The 4fφ level of FeH²⁶⁺ at R = 0.6 bohr

An electron in ℝ³ has H = −½Δ − 26/r_A − 1/r_B in atomic units, with A and B fixed 0.6 apart. In ξ = (r_A+r_B)/0.6 and η = (r_B−r_A)/0.6, 4fφ has axial angular momentum m = 3, no node in ξ and no node in η. We enclose the 4fφ eigenvalue E.

Bounds are rounded outwards (lower ones down, upper ones up). Gaps and percentages come from the printed numbers, unless stated otherwise.

At R = 0 the level is the 4f state of charge 27, at −729/32. At large R, 4fφ becomes A's n = 4 parabolic state with n₁ = 0, n₂ = 0, at −169/8.

With E = −(50/9)p², 2r_Ar_B(H−E) splits into
X = −∂(ξ²−1)∂ + 9/(ξ²−1) + p²(ξ²−1) − 16.2ξ on ξ > 1 and Y = −∂(1−η²)∂ + 9/(1−η²) + p²(1−η²) − 15η on |η| < 1.
Let α be X's lowest eigenvalue, and β Y's lowest. Both grow with p, and they cancel at the p of 4fφ. So any p and λ with α ≥ λ ≥ −β prove E ≥ −(50/9)p², and the reverse inequalities prove the reverse.

For a lower bound take p = 2.02 and λ = −12.2, and put ν = 16.2/2p = 405/101 and x = 4.04(ξ−1). Expand in Laguerre functions, f = x^(3/2) e^(−x/2) Σ cₖLₖ⁽³⁾(x), whose squared norms go as the binomials C(k+3,3). X is the diagonal 8.08(k+2) − ν(ν−1) − 16.2, plus D†D with D = x d/dx + x/2 − 304/101, minus 18.18/(x+8.08). D†D is a sum of squares that link neighbouring k. The last term is −9/4 plus more squares, since f²x/(x+8.08) is the minimum of (f−d)² + xd²/8.08 over a second series d with coefficients dₖ. Dropping the squares that reach k ≥ 2 can only lower X + 12.2. It leaves a diagonal tail ≥ 14.0 and this form, exact in the proof and rounded here:
−2.159c₀² + 23.68c₁² + (1.510c₀ + 4c₁)² + 2.25(c₀ − d₀)² + 9(c₁ − d₁)² + 1.114(d₀ − d₁)².
Gaussian elimination, here and below on the exact form, gives the pivots 3.36 (d₀), 0.865 (c₀), 9.10 (d₁), 4.95 (c₁). Each negative one counts an eigenvalue under λ, and with no negative pivot, α ≥ −12.2.

On series Σ (2l+1)uₗPₗ⁽³⁾(η) of associated Legendre functions, Y − 12.2 has the form Σ C(l+3,6)[(2l+1)(l²+l−27.2)uₗ² + 15(l+4)(uₗ−uₗ₊₁)² + 4.0804(l+4)(l+5)(uₗ−uₗ₊₂)²/(2l+3)]. Dropping the squares that reach l ≥ 7 leaves a tail ≥ 28.8 and this symmetric 4×4 band matrix:
l | diagonal | to l+1 | to l+2 | pivot
3 | 23.99 | −105 | −25.39 | 24.0
4 | 678.4 | −840 | −187.0 | 219
5 | 5508 | −3780 | – | 1346
6 | 20129 | – | – | 4296
With no negative pivot, β ≥ 12.2 and E ≥ −(50/9)(2.02)² ≥ −22.67.

For an upper bound keep every square, but set the coefficients with k ≥ 2 or l ≥ 7 to zero, which can only raise α and β. At p = 2, λ = −12.4 and ν = 81/20, X + 12.4 gives
−2.403c₀² + 22.39c₁² + (1.55c₀ + 4c₁)² + 4(0.55c₁)² + 2.25(c₀ − d₀)² + 9(c₁ − d₁)² + 1.125(d₀ − d₁)² + 5.625d₁²,
which is about −1.1 at (d₀, c₀, d₁, c₁) = (5, 7, 0, −1), so α < −12.4. Y − 12.4 gives Σ C(l+3,6)[(2l+1)(l²+l−27.4)uₗ² + 15(l+4)(uₗ−uₗ₊₁)² + 4(l+4)(l+5)(uₗ−uₗ₊₂)²/(2l+3)], which is about −5494 at (u₃, u₄, u₅, u₆) = (200, 41, 7, 1). So β < 12.4 and E < −22.22.

Keeping N Laguerre and L Legendre terms, and tuning p, gives these bounds on E. The spreads are the distances between the two bounds on α, and on β, at the true p.
N | L | α spread | β spread | lower | upper | gap/(−E) | time
0 | 0 | – | – | −56.1 | none | – | 6 ms
2 | 2 | 0.03 | 9 | −36.9 | −21.6 | 69% | 10 ms
2 | 4 | 0.03 | 0.2 | −22.52 | −22.28 | 1.1% | 8 ms
3 | 6 | 8×10⁻⁵ | 0.0004 | −22.30143 | −22.30098 | 0.0020% | 6 ms
4 | 8 | 2×10⁻⁶ | 2×10⁻⁷ | −22.3010176 | −22.3010157 | 8.5×10⁻⁶% | 9 ms
The first row, with no squares, solves 8p + 8.1/p − 65.61/p² = 21.45. With long cuts but one whole group of squares omitted, the bound is −38.2 without 15(1−η) (71% too low), −26.7 without p²(1−η²) (20% too low), −23.9 without D†D (7.2% too low) and −23.18 without the differences of the dₖ (3.9% too low).

Uncertified, the eigenfunctions of X and Y for 4fφ have ⟨ξ⟩ = 2.286, ⟨ξ²⟩ = 5.595, ⟨η⟩ = 0.373 and ⟨η²⟩ = 0.216. So ⟨1/r_A⟩ = (10/3)(2.286 + 0.373)/(5.595 − 0.216) = 1.65, ⟨1/r_B⟩ = (10/3)(2.286 − 0.373)/(5.595 − 0.216) = 1.19. Their unrounded values give ⟨−½Δ⟩ = 21.7 and, by the virial theorem, dE/dR = 0.96.

Stretching FeH²⁶⁺ in 4fφ, cuts that reach a gap of 0.01% before rounding give:
R | p | N | L | E
0.3 | 1.0 | 3 | 5 | [−22.607, −22.606]
0.6 | 2.0 | 3 | 6 | [−22.302, −22.300]
1 | 3.3 | 3 | 7 | [−21.985, −21.983]
1.5 | 4.9 | 3 | 9 | [−21.746, −21.744]
2.5 | 8.2 | 2 | 12 | [−21.516, −21.514]
5 | 16 | 2 | 16 | [−21.326, −21.323]